A four-state model of the N–C midpoint density in BNC, bounded by hand

BNC is linear, in the order B–N–C along z. It has B–N = 1.42 Å and N–C = 1.19 Å. Take the Coulomb Hamiltonian Ĥ of 8 electrons (10 more are frozen) in 8 orbitals: 1π⁴ 6σ² 7σ² of Hartree–Fock (RHF) in cc-pVDZ, and the lowest 4 of the 6 virtual combinations closest to the STO-3G space. A is the N–C midpoint density, the density of all electrons halfway between those nuclei (in a₀⁻³).

Keep only the RHF determinant Φ and the normalized parts 1π² → 3π² of ĤΦ, 1π² → 2π² of ĤΦ and 7σ² → 2π² of ĤΦ. In that order, rounding defines a finite model. With rows separated by semicolons, the energy above Φ's, in 0.01 Eh, is
H = [0, 20, 13, 6; 20, 144, 14, 0; 13, 14, 116, 0; 6, 0, 0, 57],
and A = 0.488367 + 0.0001B, with
B = [0, 0, 0, 0; 0, 0, 0, 0; 0, 0, 0, 0; 0, 0, 0, −95].
Enclose ⟨B⟩ in the lowest eigenvector ψ of H, whose eigenvalue is E₀. Bounds are rounded outwards.

The bounds on s² and 2sΔ, and the second proof's energy U, are rounded up before they are used. Widths and the percentage come from the printed numbers.

Without its first row and column, H has Gershgorin discs that start at 144 − 14 = 130, 116 − 14 = 102 and 57. By interlacing, its second eigenvalue is at least β = 57. The discs of B give −95 ≤ B ≤ 0. A trial vector with mean energy U and variance σ² is within an angle of ψ whose sine s obeys s² ≤ σ²/(σ² + (β − U)²). If B has mean b and variance Δ² in it, splitting ψ along and across it gives b − 2sΔ − s²(b + 95) ≤ ⟨B⟩ ≤ b + 2sΔ + s²(0 − b).

Φ itself has U = b = 0, σ² = 20² + 13² + 6² = 605 and Δ² = 0. So s² ≤ 605/(605 + 57²) ≈ 0.157, 2sΔ ≤ 0, and ⟨B⟩ lies in [−15, 0].

First-order perturbation theory gives (1, −20/144, −13/116, −6/57), and 20 times that rounds to v = (20, −3, −2, −2). Then v·v = 417, Hv = (−98, −60, −14, 6) and Bv = (0, 0, 0, 190), so U = −1764/417 ≈ −4.2302, σ² = 13436/417 − U² ≈ 14.326, b = −380/417 ≈ −0.911 and Δ² = 36100/417 − b² ≈ 85.74. So s² ≤ 14.326/(14.326 + 61.23²) ≈ 0.00381, 2sΔ ≤ 1.15, and ⟨B⟩ lies in [−2.5, 0.3].

Correcting each entry but the first by its residual over H_ii − U gives (20, −3 + 72.7/148.2, −2 + 22.5/120.2, −2 + 2.5/61.2), and 5 times that rounds to v = (100, −13, −9, −10). Then v·v = 10350, Hv = (−437, 2, 74, 30) and Bv = (0, 0, 0, 950), so U = −44692/10350 ≈ −4.318068, σ² = 197349/10350 − U² ≈ 0.42183, b = −9500/10350 ≈ −0.918 and Δ² = 902500/10350 − b² ≈ 86.36. So s² ≤ 0.42183/(0.42183 + 61.318²) ≈ 0.000113, 2sΔ ≤ 0.198, and ⟨B⟩ lies in [−1.13, −0.71].

A second proof needs no gap. If H + λB − L is positive, its mean in ψ gives λ⟨B⟩ ≥ L − E₀ ≥ L − U, with U = −4.318 from the last v. Each L is just under the lowest eigenvalue of H + λB, found numerically, at the best of 12 round λ of each sign. For λ = 0.05 and L = −4.3692 that matrix is [4.3692, 20, 13, 6; 20, 148.3692, 14, 0; 13, 14, 120.3692, 0; 6, 0, 0, 56.6192]. Eliminating from the last row up, exactly but shown rounded, leaves [3.73337, 20, 13; 20, 148.3692, 14; 13, 14, 120.3692], then [2.32936, 18.48799; 18.48799, 146.74088], and finally 2.32936 − 18.48799²/146.74088 ≈ 5×10⁻⁵. All pivots are positive, so ⟨B⟩ ≥ (−4.3692 + 4.318)/0.05 = −1.024.

For λ = −0.05 and L = −4.2808 that matrix is [4.2808, 20, 13, 6; 20, 148.2808, 14, 0; 13, 14, 120.2808, 0; 6, 0, 0, 66.0308]. Eliminating from the last row up, exactly but shown rounded, leaves [3.7356, 20, 13; 20, 148.2808, 14; 13, 14, 120.2808], then [2.33055, 18.48687; 18.48687, 146.65128], and finally 2.33055 − 18.48687²/146.65128 ≈ 0.0001. All pivots are positive, so ⟨B⟩ ≤ (−4.2808 + 4.318)/(−0.05) = −0.744.

The second proof's interval is 1.5 times narrower than the first proof's best. Together they put ⟨B⟩ in [−1.024, −0.744], and this model's ⟨A⟩ in [0.4882646, 0.4882926] a₀⁻³. Diagonalization (uncertified) gives E₀ = −4.3216, a second eigenvalue of 57.6 against β = 57, and ⟨B⟩ = −0.879, of whose size the width is 32%. With all ¹A₁ states of these orbitals, ⟨A⟩ would be 0.48732; the bounds cover neither the truncation nor the rounding.